Ground state of 33 particles with the Yukawa repulsion exp(−3r)/r in a 2D harmonic trap

33 identical classical particles move in 2 dimensions, each with the energy U = ρ²/2 at distance ρ from the centre. Each of the 528 pairs adds v = exp(−3r)/r, with r the straight-line distance. Enclose the lowest energy E₀ over all configurations.

Bounds are rounded outwards (lower ones down, upper ones up). Gaps come from the printed bounds, and shares of the gap are rounded so that they add up.

The tangent in r² at r = 1.39 gives v ≥ 0.039853 − 0.014874r² (rounded outwards). As Σ_pairs r² ≤ 33 Σρ², each particle is left with U − 0.490842ρ² ≥ 0, and E₀ ≥ 21.0. A regular 33-gon at ρ = 1.77 has the distances 0.336, 0.67, 0.997, 1.316, 1.622, 1.914, 2.188, 2.443, 2.675, 2.884, 3.066, 3.22, 3.345, 3.44, 3.504, 3.536. Unrounded, they give v = 1.083, 0.2000, 0.05032, 0.01468, 0.004748, 0.001677, 0.0006439, 0.0002687, 0.0001222, 6.068×10⁻⁵, 3.305×10⁻⁵, 1.980×10⁻⁵, 1.309×10⁻⁵, 9.577×10⁻⁶, 7.766×10⁻⁶, 6.990×10⁻⁶, with U = 1.56645, so E₀ ≤ 96.5.

The best of 600 numerical descents (one mirror line), with its particles grouped by ρ, and with distances and energies from the unrounded positions:
particles | ρ | azimuths φ (°) | nearest r | ΣU | Σv within
1 | 0.039 | 218 | 0.598 | 0.0007 | 0
6 | 0.58 to 0.66 | 38 100 162 218 274 335 | 0.6 to 0.61 | 1.1127 | 1.9026
12 | 1.08 to 1.32 | 7 38 68 99 130 160 189 218 246 276 305 336 | 0.61 to 0.63 | 8.2643 | 3.3997
14 | 1.73 to 1.85 | 0 24 51 75 99 124 148 176 201 234 259 288 312 336 | 0.65 to 0.69 | 22.4196 | 1.7636
Pairs between rows add 1.5971 (1 with 2), 0.3176 (1 with 3), 0.0367 (1 with 4), 4.8287 (2 with 3), 0.5119 (2 with 4), 5.0413 (3 with 4). The total, verified and rounded up, gives E₀ ≤ 51.197.

Let K(x, x′) = Σ_m K_m(ρ, ρ′) cos m(φ − φ′). If each K_m is a positive semidefinite form in a few functions of ρ, then Σ_ij K, with i = j included, is a sum of squares. Subtracting it and sharing the one-body terms among the pairs gives E₀ ≥ 528 min [v − 2K(x, x′) + W(x) + W(x′)] with W = [U − K(x, x)]/32. With functions adapted to the trial configuration above, a semidefinite program picks K at sampled positions, and the minimum is then bounded rigorously on small cells, and far out by the growth of U. Its dual, the relaxed optimum, is a pair distribution that no configuration need have. The table gives its (uncertified) particle count and mean ρ in zones cut midway between the rows above. Gaps are relative to 33a|v′(a)| = 23.6, with a = 0.621 the median nearest distance.
functions for m = 0, 1, … | relaxed optimum | lower bound | gap | seconds
4 2 2 1 1 1 | 3.35 at 0.2, 4 at 0.53, 21.64 at 1.15, 4.01 at 1.86 | 35.2 | 68% | 6.3
5 3 3 3 2 2 1 1 1 | 0.61 at 0.2, 6.58 at 0.53, 14.5 at 1.16, 11.31 at 1.68 | 44.14 | 30% | 7.7
7 5 5 4 4 3 3 2 2 2 1 1 1 | 0.76 at 0.17, 5.97 at 0.58, 12.18 at 1.13, 14.09 at 1.74 | 49.67 | 6.5% | 8.1
9 7 7 6 6 6 5 5 4 4 3 3 3 2 2 2 1 1 1 | 1.01 at 0.02, 6.46 at 0.62, 11.07 at 1.17, 14.46 at 1.78 | 50.940 | 1.1% | 20
11 9 9 8 8 8 7 7 6 6 5 5 4 4 4 3 3 3 2 2 2 1 1 1 | 1.01 at 0.02, 6.02 at 0.61, 11.46 at 1.16, 14.51 at 1.78 | 50.999 | 0.84% | 45

A harmonic costs nothing on a thin ring where its own sum vanishes. On the trial's largest row, the unrounded angles give Σ_ij cos m(φ − φ′) = 0.27, 0.18, 0.01, 0.03, 0.05, 0.68, 0.3, 0.44, 0.02, 0.14, 0.4, 10.92, 18.06, 95.53 for m = 1 to 14. Of the best kernel's gap of 0.198 (with shares from unrounded values), 15% is the trial's Σ_ij K, led by m = 14 (3%). Passing from sampled positions to whole cells loses 59%, and the rest is pairs above the minimum.

The number n of particles with ρ < 1.5 is 19 in the trial and 18.49 in the best kernel's relaxed optimum. Once n is fixed, pairs with two, one or no particles there can have separate minima. For n = 19 a new kernel gives 171 × 0.097018 + 266 × 0.096557 + 91 × 0.096241 ≥ 51.032. One more kernel is made for n = 0 to 18 together and one for n = 20 to 33 together (112 s in all), and each n takes the best bound from any kernel, the earlier ones included:
n | E, at least
0 to 11 | 51.213
12 | 51.188
13 | 51.163
14 | 51.138
15 | 51.112
16 | 51.086
17 | 51.060
18 | 51.033
19 | 51.032
20 | 51.058
21 | 51.088
22 | 51.118
23 | 51.148
24 | 51.177
25 to 33 | 51.207
Bounds above 51.197 rule out all but n = 12 to 24 for a ground state. In all, 51.032 ≤ E₀ ≤ 51.197, a gap of 0.70% against the tangent's 128%.